Temple's inequality for the quantum Fredrickson–Andersen model on a pentagon

The bonds ⟨ij⟩ are 1–2, 1–5, 2–3, 3–4, 4–5. Each site is 0 or 1 (excited, at energy δ), and at least one is excited. A site flips with amplitude −g times its number of excited neighbours. Enclose the lowest eigenvalue E₀ for
  (a) g = 1; δ = 4
  (b) g = 1; δ = 12

Bounds on energies and overlaps are rounded outwards (lower ones down, upper ones up). Percentages come from the rounded numbers as printed.

(a) No off-diagonal element is positive, so by Perron–Frobenius some ground state is nonnegative and has every symmetry. Up to the site permutations (1 2 3 4 5) and (1 2)(3 5), the amplitudes (with their weights) are ψ₁ on 10000 (5), ψ₂ on 11000 (5), ψ₃ on 10100 (5), ψ₄ on 11100 (5), ψ₅ on 11010 (5), ψ₆ on 11110 (5), ψ₇ on 11111 (1). The weight w counts the configurations that share an amplitude. H is symmetric for the squared norm Σ wψ², and ⟨H⟩ = Σ wψ(Hψ)/Σ wψ². On the amplitudes, H acts as
  (Hψ)₁ = 4ψ₁ − 2ψ₂
  (Hψ)₂ = −2ψ₁ + 8ψ₂ − 2ψ₄
  (Hψ)₃ = 8ψ₃ − 2ψ₄ − 2ψ₅
  (Hψ)₄ = −2ψ₂ − 2ψ₃ + 12ψ₄ − 2ψ₆
  (Hψ)₅ = −2ψ₃ + 12ψ₅ − 4ψ₆
  (Hψ)₆ = −2ψ₄ − 4ψ₅ + 16ψ₆ − 2ψ₇
  (Hψ)₇ = −10ψ₆ + 20ψ₇

Delete row and column 1. What is left maps (2, 3, 2, 2, 2, 2) to (12, 16, 10, 10, 16, 20), so none of its levels is below the smallest entry-by-entry ratio of the second vector to the first (Barta). By interlacing, the second level of these equations is at least β = 5. Then ⟨(H − E₀)(H − β)⟩ ≥ 0 gives E₀ ≥ ⟨H⟩ − σ²/(β − ⟨H⟩), for a state of variance σ² with ⟨H⟩ < β (Temple), while E₀ ≤ ⟨H⟩.

ψ = (2, 1, 0, 0, 0, 0, 0) has Hψ = (6, 4, 0, −2, 0, 0, 0), and
  ⟨ψ|ψ⟩ = 20 + 5 = 25
  ⟨ψ|Hψ⟩ = 60 + 20 = 80
  ⟨Hψ|Hψ⟩ = 180 + 80 + 20 = 280
So ⟨H⟩ = 80/25 = 16/5 = 3.2 and σ² = 280/25 − (80/25)² = 0.96. In terms of the three sums, Temple's bound is (β⟨ψ|Hψ⟩ − ⟨Hψ|Hψ⟩)/(β⟨ψ|ψ⟩ − ⟨ψ|Hψ⟩), so E₀ ≥ [5·80 − 280]/[5·25 − 80] = 8/3 ≥ 2.6666.

ψ = (15, 7, 1, 2, 0, 0, 0) has Hψ = (46, 22, 4, 8, −2, −4, 0), and
  ⟨ψ|ψ⟩ = 1125 + 245 + 5 + 20 = 1395
  ⟨ψ|Hψ⟩ = 3450 + 770 + 20 + 80 = 4320
  ⟨Hψ|Hψ⟩ = 10580 + 2420 + 80 + 320 + 20 + 80 = 13500
So ⟨H⟩ = 4320/1395 = 96/31 ≤ 3.0968 and σ² = 13500/1395 − (4320/1395)² ≈ 0.0874. Then E₀ ≥ [5·4320 − 13500]/[5·1395 − 4320] = 180/59 ≥ 3.0508. This state's squared overlap with the ground state is at least (β − ⟨H⟩)/(β − E₀) (Eckart), and so by the lower bound at least 0.976.

Hence 3.0508 ≤ E₀ ≤ 3.0968, a gap of 5.1% of the trial energy's depth below the best unsymmetrized configuration (at 4). Numerically (uncertified) E₀ ≈ 3.0858, so the lower bound has 76% of the slack.

(b) Now
  (Hψ)₁ = 12ψ₁ − 2ψ₂
  (Hψ)₂ = −2ψ₁ + 24ψ₂ − 2ψ₄
  (Hψ)₃ = 24ψ₃ − 2ψ₄ − 2ψ₅
  (Hψ)₄ = −2ψ₂ − 2ψ₃ + 36ψ₄ − 2ψ₆
  (Hψ)₅ = −2ψ₃ + 36ψ₅ − 4ψ₆
  (Hψ)₆ = −2ψ₄ − 4ψ₅ + 48ψ₆ − 2ψ₇
  (Hψ)₇ = −10ψ₆ + 60ψ₇

Delete row and column 1. What is left maps (2, 3, 1, 1, 1, 1) to (46, 68, 24, 26, 40, 50), so β = 68/3.

ψ = (4, 1, 0, 0, 0, 0, 0) has Hψ = (46, 16, 0, −2, 0, 0, 0), and
  ⟨ψ|ψ⟩ = 80 + 5 = 85
  ⟨ψ|Hψ⟩ = 920 + 80 = 1000
  ⟨Hψ|Hψ⟩ = 10580 + 1280 + 20 = 11880
So ⟨H⟩ = 1000/85 = 200/17 ≤ 11.7648 and σ² = 11880/85 − (1000/85)² ≈ 1.3564. Then E₀ ≥ [(68/3)·1000 − 11880]/[(68/3)·85 − 1000] = 1618/139 ≥ 11.6402.

ψ = (6, 1, 0, 0, 0, 0, 0) has Hψ = (70, 12, 0, −2, 0, 0, 0), and
  ⟨ψ|ψ⟩ = 180 + 5 = 185
  ⟨ψ|Hψ⟩ = 2100 + 60 = 2160
  ⟨Hψ|Hψ⟩ = 24500 + 720 + 20 = 25240
So ⟨H⟩ = 2160/185 = 432/37 ≤ 11.6757 and σ² = 25240/185 − (2160/185)² ≈ 0.1110. Then E₀ ≥ [(68/3)·2160 − 25240]/[(68/3)·185 − 2160] = 3558/305 ≥ 11.6655. This state's squared overlap with the ground state is at least 0.999.

Hence 11.6655 ≤ E₀ ≤ 11.6757, a gap of 3.1% of the trial energy's depth below the best unsymmetrized configuration (at 12). Numerically E₀ ≈ 11.6711, so the lower bound has 55% of the slack.